Order of two Bloch levels at Γ in a centred rectangular lattice with plane group c2mm

A particle in the infinite continuum has H = −∇² + V, with

V = 2 C₁ − 0.5 C₂
C₁ = cos x cos y
C₂ = cos 2y

The coordinates are the phases bᵢ·r of the conventional cell's reciprocal basis, so ∇² = ∂x² + 1.5∂y², with energies in units of ħ²b₁²/2m. Reciprocal vectors G = (h, j) have integer entries with h + j even, and |G|² = h² + 1.5j².

At Bloch vector k = (0, 0), sector A is odd under (x, y) → (−x, y) and (x, −y). Sector B is odd under (−x, y) and (−x, −y). Bound their lowest levels, E_A and E_B, and Δ = E_B − E_A.

Bounds are rounded outwards (lower ones down, upper ones up). Percentages and bounds on Δ come from the printed numbers.

Term by term, V ≥ v = −(2×1 + 0.5×1) = −2.5.

Sector A has symmetrized waves of kinetic energy 2.5, 10, 10.5, …, of which six are needed.

function | kinetic energy t | mean square
f₁ = sin x sin y | 2.5 | 1/4
f₂ = sin 2x sin 2y | 10 | 1/4
f₃ = sin 3x sin y | 10.5 | 1/4
f₄ = sin x sin 3y | 14.5 | 1/4
f₅ = sin 3x sin 3y | 22.5 | 1/4
f₆ = sin 2x sin 4y | 28 | 1/4

C₁f₁ = (1/4) f₂
C₂f₁ = −(1/2) f₁ + (1/2) f₄
Vf₁ = 0.25 f₁ + 0.5 f₂ − 0.25 f₄
C₁f₂ = (1/4) f₁ + (1/4) f₃ + (1/4) f₄ + (1/4) f₅
C₂f₂ = (1/2) f₆
Vf₂ = 0.5 f₁ + 0.5 f₃ + 0.5 f₄ + 0.5 f₅ − 0.25 f₆

So f₁ has energy θ = 2.5 + 0.25 = 2.75, and squared couplings (after normalization) w₂ = 0.5² = 0.25 and w₄ = 0.25² = 0.0625. Orthogonal to f₁ and f₂, H ≥ t + v ≥ 10.5 − 2.5 = 8. So E = 2.7066 is a lower bound if the Schur complement of H − E on f₁ and f₂ is nonnegative. Each other function lowers that by at most the product of its couplings over t + v − E, which leaves 1/4 × [[a, b], [b, c]], with
a = 0.0434 − 0.0625/9.2934 ≥ 0.03667
c = 7.2934 − 0.25/5.2934 − 0.25/9.2934 − 0.25/17.2934 − 0.0625/22.7934 ≥ 7.20207
|b| = |0.5 + 0.125/9.2934| ≤ 0.51346
As a > 0 and ac ≥ b², E_A ≥ 2.7066. From above, f₁ + u f₂ has energy (2.75 + u + 10 u²)/(1 + u²), and u = −0.069 gives E_A ≤ 2.7157.

Sector B starts at t = 2.5, 4, 10, …, of which five are needed.

function | t | mean square
g₁ = sin x cos y | 2.5 | 1/4
g₂ = sin 2x | 4 | 1/2
g₃ = sin 2x cos 2y | 10 | 1/4
g₄ = sin 3x cos y | 10.5 | 1/4
g₅ = sin x cos 3y | 14.5 | 1/4

C₁g₁ = (1/4) g₂ + (1/4) g₃
C₂g₁ = (1/2) g₁ + (1/2) g₅
Vg₁ = −0.25 g₁ + 0.5 g₂ + 0.5 g₃ − 0.25 g₅
C₁g₂ = (1/2) g₁ + (1/2) g₄
C₂g₂ = g₃
Vg₂ = g₁ − 0.5 g₃ + g₄

Here θ = 2.5 − 0.25 = 2.25, and w₂ = 0.5²×2 = 0.5, w₃ = 0.5² = 0.25 and w₅ = 0.25² = 0.0625. Keeping g₁ and g₂, with E = 1.92 below 10 − 2.5:
a = 0.33 − 0.25/5.58 − 0.0625/10.08 ≥ 0.278
c = 4.16 − 0.25/5.58 − 1/6.08 ≥ 3.95
|b| = |1 + 0.25/5.58| ≤ 1.045
As a > 0 and ac ≥ b², E_B ≥ 1.92. From above, g₁ + u g₂ has energy (2.25 + 2 u + 8 u²)/(1 + 2 u²), and u = −0.25 gives E_B ≤ 2.00.

So far −0.7957 ≤ Δ ≤ −0.7066, which already puts B lower. Now let P project on a sector's n functions of least kinetic energy, listed above or not. Ritz's upper bound ignores the rest. Schur's lower bound keeps the couplings to them, but lowers V to −2.5 among them. Aronszajn's lowers W = V + 2.5 ≥ 0 to WP(PWP)⁻¹PW, and also bounds the second level, which Temple's inequality needs.

sector | n | Ritz (upper) | Schur | Aronszajn | Temple | (upper − best lower)/splitting | time
A | 1 | 2.750 | 2.691 | 2.692 | 2.686 | 7.6% | 3 ms
A | 3 | 2.7156 | 2.7067 | 2.7069 | 2.7037 | 1.1% | 13 ms
A | 7 | 2.708618 | 2.708575 | 2.708575 | 2.708478 | 0.0056% | 10 ms
A | 16 | 2.70857901 | 2.70857900 | 2.70857900 | 2.70857900 | 1.3×10⁻⁶% | 8 ms
B | 1 | 2.25 | 1.06 | 1.22 | 0.37 | 134% | 4 ms
B | 3 | 1.957 | 1.936 | 1.937 | 1.887 | 2.6% | 4 ms
B | 7 | 1.94146 | 1.94129 | 1.94129 | 1.94003 | 0.022% | 4 ms
B | 16 | 1.94130872 | 1.94130871 | 1.94130871 | 1.94130864 | 1.3×10⁻⁶% | 4 ms

Hence −0.76727030 ≤ Δ ≤ −0.76727028, and B is lower. Among all the levels at this k (uncertified), E_A is band 5 and E_B is band 2.

First-order perturbation theory gives Δ = −0.5. Second order gives 2.75 − 0.25/7.5 − 0.0625/12 ≈ 2.7115 for A, which is provably too high, by about 0.38% of |Δ|. For B it gives 2.25 − 0.5/1.5 − 0.25/7.5 − 0.0625/12 ≈ 1.8781, which is provably too low, by about 8.2% of |Δ|.

Against E_B ≈ 1.9413087, at n = 7 the Ritz value, 1.9414565, is 0.0001478 too high and the Schur bound, 1.9412927, is 0.0000160 too low. The omitted part of the state has mean kinetic energy 24 and mean potential −0.5 (uncertified), where the bound assumes −2.5. Giving every omitted function the least of their kinetic energies, 22.5, makes the Schur bound 1.9412803, which multiplies its error by 1.8.